Cutting a C₂₀H₁₄ cation with four hexagons into fragments: lower bounds in the Hubbard model

The neutral parent is C₂₀H₁₄, with the SMILES [CH2]c1cc2c3c(cccc3c1-c1ccccc1)[CH]C=C2. Its 20 carbons, numbered in that order, have one π orbital each, and the 23 bonds are 1–2–…–17, 18–19–20, 2–11, 4–20, 5–10, 6–18 and 12–17. The Hamiltonian is H = −t Σ hᵢⱼ + U Σ nᵢ↑nᵢ↓, where hᵢⱼ = Σσ (c†ᵢσ cⱼσ + h.c.) hops along a bond. Here t = 1 and U = 6, so energies are in units of t.

We bound E₀, the lowest energy of this finite lattice model with 19 π electrons, using interacting pieces of at most six atoms.

Bounds are rounded outwards (lower ones down, upper ones up, after a tiny safety margin that can shift even round values). Gaps and percentages come from the printed numbers.

From above, the best determinant found gives −8.372 and a matrix-product state of bond dimension 300 gives E₀ ≤ −11.019, with a hopping energy of −18.2. For a lower bound, put xᵢ = nᵢ − 1 and qᵢ = xᵢ²/2. Since Σxᵢ = −1, the on-site terms equal 6Σqᵢ − 3, and any multiple μ(Σxᵢ + 1) can be subtracted. If H is cut into pieces, E₀ is at least the sum of their lowest eigenvalues, each taken over all electron numbers N and spins S (Anderson's bound).

Start with the bonds. Each term is shared equally among those of the 23 pieces that contain it. Here μ = −3. Like pieces share a row.

piece | how many | N, S | energy ≥
−h₁₂ + 6q₁ + 2q₂ + 3x₁ + x₂ | 1 | 1, 1/2 | −1.0001
−h₂₃ + 2q₂ + 3q₃ + x₂ + (3/2)x₃ | 8 | 2, 0 | −1.1249
−h₂,₁₁ + 2(q₂ + q₁₁) + x₂ + x₁₁ | 6 | 2, 0 | −1.2361
−h₇₈ + 3(q₇ + q₈) + (3/2)(x₇ + x₈) | 8 | 1, 1/2 or 2, 0 | −1.0001

So E₀ ≥ −1.0001 − 8×1.1249 − 6×1.2361 − 8×1.0001 = −25.4167. The pieces' ground states disagree: ⟨q₂⟩ is 0.122 in {2, 3} but 0.250 in {1, 2} (the symmetry-averaged trial state has 0.101). Moving a little of a term to the piece where it contributes the higher energy raises the sum.

The next table tunes the shares, then adds a free-electron piece that spans the whole graph (its minimum is −Σ|one-electron levels|), and then lets overlapping pieces trade terms Sᵢ·Sⱼ, xᵢxⱼ and longer hops that cancel in the sum. Each entry has its own tuned μ. A piece that lies inside a larger one is dropped. A linking piece is a bond that those rings miss, with its neighbours if that makes at most six.

pieces | how many | atoms in each | equal | tuned | free piece | trades | gap/hopping energy | seconds
bonds | 23 | 2 | −25.42 | −25.31 | −21.32 | −21.32 | 57% | 4.6
stars (an atom and its neighbours) | 19 | 3–4 | −15.61 | −14.01 | −14.01 | −13.87 | 16% | 11
connected triples | 33 | 3 | −17.30 | −16.18 | −16.13 | −15.96 | 27% | 14
hexagons with linking pieces | 6 | 4–6 | −13.77 | −13.04 | −13.04 | −12.93 | 11% | 38
connected sets of four | 55 | 4 | −17.02 | −13.57 | −13.57 | −13.33 | 13% | 120
bonds with all their neighbours | 22 | 4–6 | −15.16 | −13.09 | −13.09 | −12.82 | 9.9% | 110

For the bonds with all their neighbours, the three steps remove 50%, 0% and 7% of the equal shares' gap.

Here is a whole certificate on the hexagons with linking pieces, with the shares from the column “tuned” rounded. Here μ = −1.7, which leaves a constant of −1.3. A piece's slack is its mean in the trial state less its bound.

piece | copies | N, S | energy ≥ | slack
−h₁₂ − 0.5h₂₃ − 0.4h₂,₁₁ + 6q₁ + 4.4q₂ + 0.8q₃ + 0.2q₁₁ + 1.7x₁ + 1.2x₂ + 0.3x₃ + 0.1x₁₁ | 1 | 3, 1/2 | −1.004 | 0.182
−0.5h₂₃ − 0.2h₂,₁₁ − h₃₄ − 0.6h₄₅ − 0.3(h₅,₁₀ + h₁₀,₁₁) + 1.2q₂ + 5.2q₃ + 3.2q₄ + 1.7q₅ + 1.5q₁₀ + 0.9q₁₁ + 0.4(x₂ + x₅ + x₁₀ + x₁₁) + 1.4x₃ + 0.8x₄ | 1 | 5, 1/2 | −1.656 | 0.527
−0.4h₂,₁₁ − 0.7h₁₀,₁₁ − h₁₁,₁₂ − 0.3(h₁₂,₁₃ + h₁₂,₁₇) + 0.4q₂ + 1.1q₁₀ + 4.9q₁₁ + 3.7q₁₂ + 0.7(q₁₃ + q₁₇) + 0.1x₂ + 0.3x₁₀ + 1.2x₁₁ + 0.8x₁₂ + 0.2(x₁₃ + x₁₇) | 1 | 6, 0 | −1.404 | 0.398
−0.4(h₄₅ + h₅₆) − (h₄,₂₀ + h₆,₁₈ + h₁₈,₁₉ + h₁₉,₂₀) + 2.8q₄ + 1.8q₅ + 3q₆ + 6(q₁₈ + q₁₉ + q₂₀) + 0.9x₄ + 0.5x₅ + 0.8x₆ + 1.7(x₁₈ + x₁₉ + x₂₀) | 1 | 5, 1/2 | −2.455 | 0.447
−0.6h₅₆ − 0.7h₅,₁₀ − (h₆₇ + h₇₈ + h₈₉ + h₉,₁₀) + 2.5q₅ + 3q₆ + 6(q₇ + q₈ + q₉) + 3.4q₁₀ + 0.8x₅ + 0.9x₆ + 1.7(x₇ + x₈ + x₉) + x₁₀ | 1 | 6, 0 | −2.767 | 0.441
−0.7(h₁₂,₁₃ + h₁₂,₁₇) − (h₁₃,₁₄ + h₁₄,₁₅ + h₁₅,₁₆ + h₁₆,₁₇) + 2.3q₁₂ + 5.3(q₁₃ + q₁₇) + 6(q₁₄ + q₁₅ + q₁₆) + 0.9x₁₂ + 1.5(x₁₃ + x₁₇) + 1.7(x₁₄ + x₁₅ + x₁₆) | 1 | 6, 0 | −2.511 | 0.082

So E₀ ≥ −1.3 − 1.004 − 1.656 − 1.404 − 2.455 − 2.767 − 2.511 = −13.097. The slacks add up to 2.077, which is this certificate's gap up to rounding, and 25% of that lies in the piece on {2, 3, 4, 5, 10, 11}. The best entry in the table of all the cuts gives −12.82 ≤ E₀ ≤ −11.019.